Anticommutation bounds for the XY model in a field on a strip of 7 edge-sharing triangles

With Pauli matrices X, Y, Z on 9 sites, H is the sum of
3XᵢXⱼ − YᵢYⱼ on i–j = 1–2, 1–3, 2–3, 2–4, 3–4, 3–5, 4–5, 4–6, 5–6, 5–7, 6–7, 6–8, 7–8, 7–9, 8–9
−2Zᵢ on every site
Bound its lowest eigenvalue E₀.

Bounds, including those on the stars' eigenvalues, are rounded outwards (lower ones down, upper ones up). Percentages come from the printed bounds.

The 39 terms alone give E₀ ≥ −15×3 − 15×1 − 9×2 = −78. If strings P anticommute in pairs, (Σ cP)² = Σ c². Split H into such groups, and add up their minima:
  3X₁X₂ − Y₁Y₃ − 2Z₁ ≥ −√14
  −Y₁Y₂ + 3X₁X₃ ≥ −√10
  3X₂X₃ − Y₂Y₄ ≥ −√10
  −Y₂Y₃ + 3X₂X₄ − 2Z₂ ≥ −√14
  3X₃X₄ − Y₃Y₅ − 2Z₃ ≥ −√14
  −Y₃Y₄ + 3X₃X₅ ≥ −√10
  3X₄X₅ − Y₅Y₇ − 2Z₅ ≥ −√14
  −Y₄Y₅ + 3X₄X₆ − 2Z₄ ≥ −√14
  −Y₄Y₆ + 3X₅X₆ ≥ −√10
  −Y₅Y₆ + 3X₆X₇ − 2Z₆ ≥ −√14
  3X₅X₇ − Y₇Y₉ − 2Z₇ ≥ −√14
  −Y₆Y₇ + 3X₇X₈ ≥ −√10
  3X₆X₈ − Y₇Y₈ − 2Z₈ ≥ −√14
  −Y₆Y₈ + 3X₈X₉ ≥ −√10
  3X₇X₉ − Y₈Y₉ − 2Z₉ ≥ −√14
So E₀ ≥ −9×√14 − 6×√10 ≥ −52.649.

Halving some terms between two groups does better:
  3X₁X₂ − Y₂Y₃ − Z₂ ≥ −√11
  −Y₁Y₂ + 3X₁X₃ − 2Z₁ ≥ −√14
  −Y₁Y₃ + 3X₃X₅ − Z₃ ≥ −√11
  3X₂X₃ − Y₂Y₄ − Z₂ ≥ −√11
  3X₂X₄ − Y₄Y₅ − Z₄ ≥ −√11
  3X₃X₄ − Y₃Y₅ − Z₃ ≥ −√11
  −Y₃Y₄ + 3X₄X₅ − Z₄ ≥ −√11
  3X₄X₆ − Y₅Y₆ − Z₆ ≥ −√11
  −Y₄Y₆ + 3X₆X₇ − Z₆ ≥ −√11
  3X₅X₆ − Y₅Y₇ − 2Z₅ ≥ −√14
  3X₅X₇ − Y₇Y₈ − Z₇ ≥ −√11
  −Y₆Y₇ + 3X₇X₉ − Z₇ ≥ −√11
  3X₆X₈ − Y₈Y₉ − Z₈ ≥ −√11
  −Y₆Y₈ + 3X₇X₈ − Z₈ ≥ −√11
  −Y₇Y₉ + 3X₈X₉ − 2Z₉ ≥ −√14
So E₀ ≥ −12×√11 − 3×√14 ≥ −51.025.

Or split H into stars, each with the field on a site and half of each of its bonds. Their lowest eigenvalues are at least −3.742 for {1,9}, −5.058 for {2,8} and −6.432 for {3…7}, so E₀ ≥ −49.76.

From above, take a stabilizer state with Z₁ = +1 and X₂X₃ = X₂X₄ = X₃X₅ = X₄X₆ = X₅X₇ = X₆X₈ = X₇X₉ = −1. Then X₄X₅ = X₂X₃·X₂X₄·X₃X₅ = −1, X₆X₇ = X₂X₃·X₂X₄·X₃X₅·X₄X₆·X₅X₇ = −1, X₈X₉ = X₂X₃·X₂X₄·X₃X₅·X₄X₆·X₅X₇·X₆X₈·X₇X₉ = −1, X₃X₄ = X₂X₃·X₂X₄ = +1 (frustrated), X₅X₆ = X₂X₃·X₂X₄·X₃X₅·X₄X₆ = +1 (frustrated) and X₇X₈ = X₂X₃·X₂X₄·X₃X₅·X₄X₆·X₅X₇·X₆X₈ = +1 (frustrated). The other 25 terms average 0, as each anticommutes with one of these (X₁X₂ with Z₁, Y₁Y₂ with Z₁, X₁X₃ with Z₁, Y₁Y₃ with Z₁, Y₂Y₃ with X₂X₄, Y₂Y₄ with X₂X₃, Y₃Y₄ with X₂X₃, Y₃Y₅ with X₂X₃, …). So E₀ ≤ −10×3 − 2 + 3×3 = −23.

Diagonalization certifies −32.89481 ≤ E₀ ≤ −32.89480. Relative to that upper bound, the groups are 55% off, the stars 51% and the stabilizer state 30%. A moment bound minimizes ⟨H⟩ requiring only ⟨O†O⟩ ≥ 0, for O in the span of 1 and:
  the 27 single Paulis (65 moments after symmetry): E₀ ≥ −40.281, 22% off
  the 39 terms, knowing only which anticommute (Lovász): E₀ ≥ −50.735, 54% off
  the terms, with their true products (292 moments): E₀ ≥ −34.661, 5.4% off
  + all strings on a site or bond (990 moments, 0.7 s): E₀ ≥ −33.020, 0.38% off
  + products of touching terms (2159 moments, 7 s): E₀ ≥ −32.9029, 0.025% off

Uncertified means of each type of term:
term | Lovász | last relaxation | a ground state
XX | −0.887 | −0.333 | −0.333
YY | 0.296 | 0.425 | 0.425
Z | 0.355 | 0.640 | 0.641